Order of two Bloch levels at k = (0, 0, 3/2) in a rhombohedral lattice with space group R3̄m

A particle in the infinite continuum has H = −∇² + V, with

V = −0.5 C₁ + 0.5 C₂
C₁ = cos(x + z) + cos(y − z) + cos(x − y − z)
C₂ = cos(x + 4z) + cos(y − 4z) + cos(x − y − 4z)

The coordinates are the phases bᵢ·r of the conventional cell's reciprocal basis, so ∇² = ∂x² + ∂x∂y + ∂y² + 0.1∂z², with energies in units of ħ²b₁²/2m. Reciprocal vectors G = (h, j, l) have integer entries with j + l − h divisible by 3, and |G|² = h² + hj + j² + 0.1l².

At Bloch vector k = (0, 0, 3/2), sector A is even under (x, y, z) → (−x + y, y, z), and odd under (−x, −x + y, −z). Sector B is even under (−x + y, y, z) and (−x, −x + y, −z). Bound their lowest levels, E_A and E_B, and Δ = E_B − E_A.

Bounds are rounded outwards (lower ones down, upper ones up). Percentages, and bounds on Δ for this V, come from the printed numbers.

Term by term V ≥ −(0.5×3 + 0.5×3) = −3, and subdividing the cell proves V ≥ v = −2.59.

Sector A has symmetrized waves of kinetic energy 0.225, 1.025, 1.625, …, of which nine are needed.

function | kinetic energy t | mean square
f₁ = sin(3z/2) | 0.225 | 1/2
f₂ = sin(x − z/2) − sin(y + z/2) − sin(x − y + z/2) | 1.025 | 3/2
f₃ = sin(x + 5z/2) − sin(y − 5z/2) − sin(x − y − 5z/2) | 1.625 | 3/2
f₄ = sin(x − 7z/2) − sin(y + 7z/2) − sin(x − y + 7z/2) | 2.225 | 3/2
f₅ = [cos(2x − y) + cos(x − 2y) + cos(x + y)] sin(3z/2) | 3.225 | 3/4
f₆ = sin(x + 11z/2) − sin(y − 11z/2) − sin(x − y − 11z/2) | 4.025 | 3/2
f₇ = sin(2x + 7z/2) − sin(2y − 7z/2) − sin(2x − 2y − 7z/2) | 5.225 | 3/2
f₈ = sin(x − 13z/2) − sin(y + 13z/2) − sin(x − y + 13z/2) | 5.225 | 3/2
f₉ = sin(2x + 13z/2) − sin(2y − 13z/2) − sin(2x − 2y − 13z/2) | 8.225 | 3/2

C₁f₁ = −(1/2) f₂ + (1/2) f₃
C₂f₁ = −(1/2) f₃ + (1/2) f₆
Vf₁ = 0.25 f₂ − 0.5 f₃ + 0.25 f₆
C₁f₃ = (3/2) f₁ − f₄ + f₅ + (1/2) f₇
C₂f₃ = −(3/2) f₁ − f₅ − f₈ + (1/2) f₉
Vf₃ = −1.5 f₁ + 0.5 f₄ − f₅ − 0.25 f₇ − 0.5 f₈ + 0.25 f₉

So f₁ has energy θ = 0.225, and squared couplings (after normalization) w₂ = 0.25²×3 = 0.1875, w₃ = 0.5²×3 = 0.75 and w₆ = 0.25²×3 = 0.1875. Orthogonal to f₁ and f₃, H ≥ t + v ≥ 1.025 − 2.59 = −1.565. So E = −1.69 is a lower bound if the Schur complement of H − E on f₁ and f₃ is nonnegative. Each other function lowers that by at most the product of its couplings over t + v − E, which leaves 1/2 × [[a, b], [b, c]], with
a = 1.915 − 0.1875/0.125 − 0.1875/3.125 ≥ 0.355
c = 9.945 − 0.75/1.325 − 1.5/2.325 − 0.9375/4.325 − 0.1875/7.325 ≥ 8.491
b = −1.5
As a > 0 and ac ≥ b², E_A ≥ −1.69. From above, f₁ + u f₃ has energy (0.225 − 3 u + 4.875 u²)/(1 + 3 u²), and u = 0.28 gives E_A ≤ −0.18.

Sector B starts at t = 0.225, 1.025, 1.625, …, of which ten are needed.

function | t | mean square
g₁ = cos(3z/2) | 0.225 | 1/2
g₂ = cos(x − z/2) + cos(y + z/2) + cos(x − y + z/2) | 1.025 | 3/2
g₃ = cos(x + 5z/2) + cos(y − 5z/2) + cos(x − y − 5z/2) | 1.625 | 3/2
g₄ = cos(9z/2) | 2.025 | 1/2
g₅ = cos(x − 7z/2) + cos(y + 7z/2) + cos(x − y + 7z/2) | 2.225 | 3/2
g₆ = [cos(2x − y) + cos(x − 2y) + cos(x + y)] cos(3z/2) | 3.225 | 3/4
g₇ = cos(2x + z/2) + cos(2y − z/2) + cos(2x − 2y − z/2) | 4.025 | 3/2
g₈ = cos(x + 11z/2) + cos(y − 11z/2) + cos(x − y − 11z/2) | 4.025 | 3/2
g₉ = [cos(2x − y) + cos(x − 2y) + cos(x + y)] cos(9z/2) | 5.025 | 3/4
g₁₀ = cos(2x + 7z/2) + cos(2y − 7z/2) + cos(2x − 2y − 7z/2) | 5.225 | 3/2

C₁g₁ = (1/2) g₂ + (1/2) g₃
C₂g₁ = (1/2) g₃ + (1/2) g₈
Vg₁ = −0.25 g₂ + 0.25 g₈
C₁g₂ = (3/2) g₁ + g₂ + g₆ + (1/2) g₇
C₂g₂ = (3/2) g₄ + g₅ + g₉ + (1/2) g₁₀
Vg₂ = −0.75 g₁ − 0.5 g₂ + 0.75 g₄ + 0.5 g₅ − 0.5 g₆ − 0.25 g₇ + 0.5 g₉ + 0.25 g₁₀

Here θ = 0.225, and w₂ = 0.25²×3 = 0.1875 and w₈ = 0.25²×3 = 0.1875. Keeping g₁ and g₂, with E = −0.97 below 1.625 − 2.59:
a = 1.195 − 0.1875/2.405 ≥ 1.117
c = 4.485 − 0.5625/0.405 − 0.75/0.605 − 0.375/1.605 − 0.1875/2.405 − 0.375/3.405 − 0.1875/3.605 ≥ 1.382
b = −0.75
As a > 0 and ac ≥ b², E_B ≥ −0.97. From above, g₁ + u g₂ has energy (0.225 − 1.5 u + 1.575 u²)/(1 + 3 u²), and u = 0.41 gives E_B ≤ −0.08.

So far −0.79 ≤ Δ ≤ 1.61, which leaves the order open. Now let P project on a sector's n functions of least kinetic energy, listed above or not. Ritz's upper bound ignores the rest. Schur's lower bound keeps the couplings to them, but lowers V to −2.59 among them. Aronszajn's lowers W = V + 2.59 ≥ 0 to WP(PWP)⁻¹PW, and also bounds the second level, which Temple's inequality needs.

sector | n | Ritz (upper) | Schur | Aronszajn | Temple | (upper − best lower)/splitting | time
A | 1 | 0.23 | −1.76 | −1.61 | no bound | 1302% | 6 ms
A | 3 | −0.27 | −0.91 | −0.71 | no bound | 311% | 8 ms
A | 8 | −0.398 | −0.448 | −0.441 | −0.494 | 30% | 6 ms
A | 19 | −0.4257 | −0.4277 | −0.4276 | −0.4340 | 1.3% | 7 ms
A | 43 | −0.4272229 | −0.4272280 | −0.4272279 | −0.4272730 | 0.0035% | 10 ms
A | 97 | −0.42722739 | −0.42722740 | −0.42722740 | −0.42722743 | 7.1×10⁻⁶% | 22 ms
B | 1 | 0.23 | −1.67 | −1.60 | no bound | 1295% | 5 ms
B | 3 | −0.08 | −0.92 | −0.72 | no bound | 453% | 4 ms
B | 8 | −0.247 | −0.315 | −0.305 | −0.494 | 41% | 4 ms
B | 19 | −0.2841 | −0.2865 | −0.2863 | −0.3045 | 1.6% | 5 ms
B | 43 | −0.2858660 | −0.2858747 | −0.2858744 | −0.2860344 | 0.0059% | 8 ms
B | 97 | −0.28587362 | −0.28587363 | −0.28587363 | −0.28587380 | 7.1×10⁻⁶% | 18 ms

Hence 0.14135376 ≤ Δ ≤ 0.14135378, and A is lower. Among all the levels at this k (uncertified), E_A is band 1 and E_B is band 2.

First-order perturbation theory gives Δ = 0, missing the splitting. Second order gives 0.225 − 0.1875/0.8 − 0.75/1.4 − 0.1875/3.8 ≈ −0.594 for A, which is provably too low, by about 118% of |Δ|. For B it gives 0.225 − 0.1875/0.8 − 0.1875/3.8 ≈ −0.059, which is provably too high, by about 161% of |Δ|.

By Hellmann–Feynman, ⟨C⟩ is a level's slope in that term's amplitude. Every term has mean 0 in f₁ and g₁. The means in the converged states are uncertified, and the last column is proved.

term | mean in state A | in state B | Δ without the term
C₁ | 1.22 | 1.46 | [−0.000001, 0.000001]
C₂ | −1.06 | −0.83 | [−0.157, −0.156]

Removing C₂ reverses the order.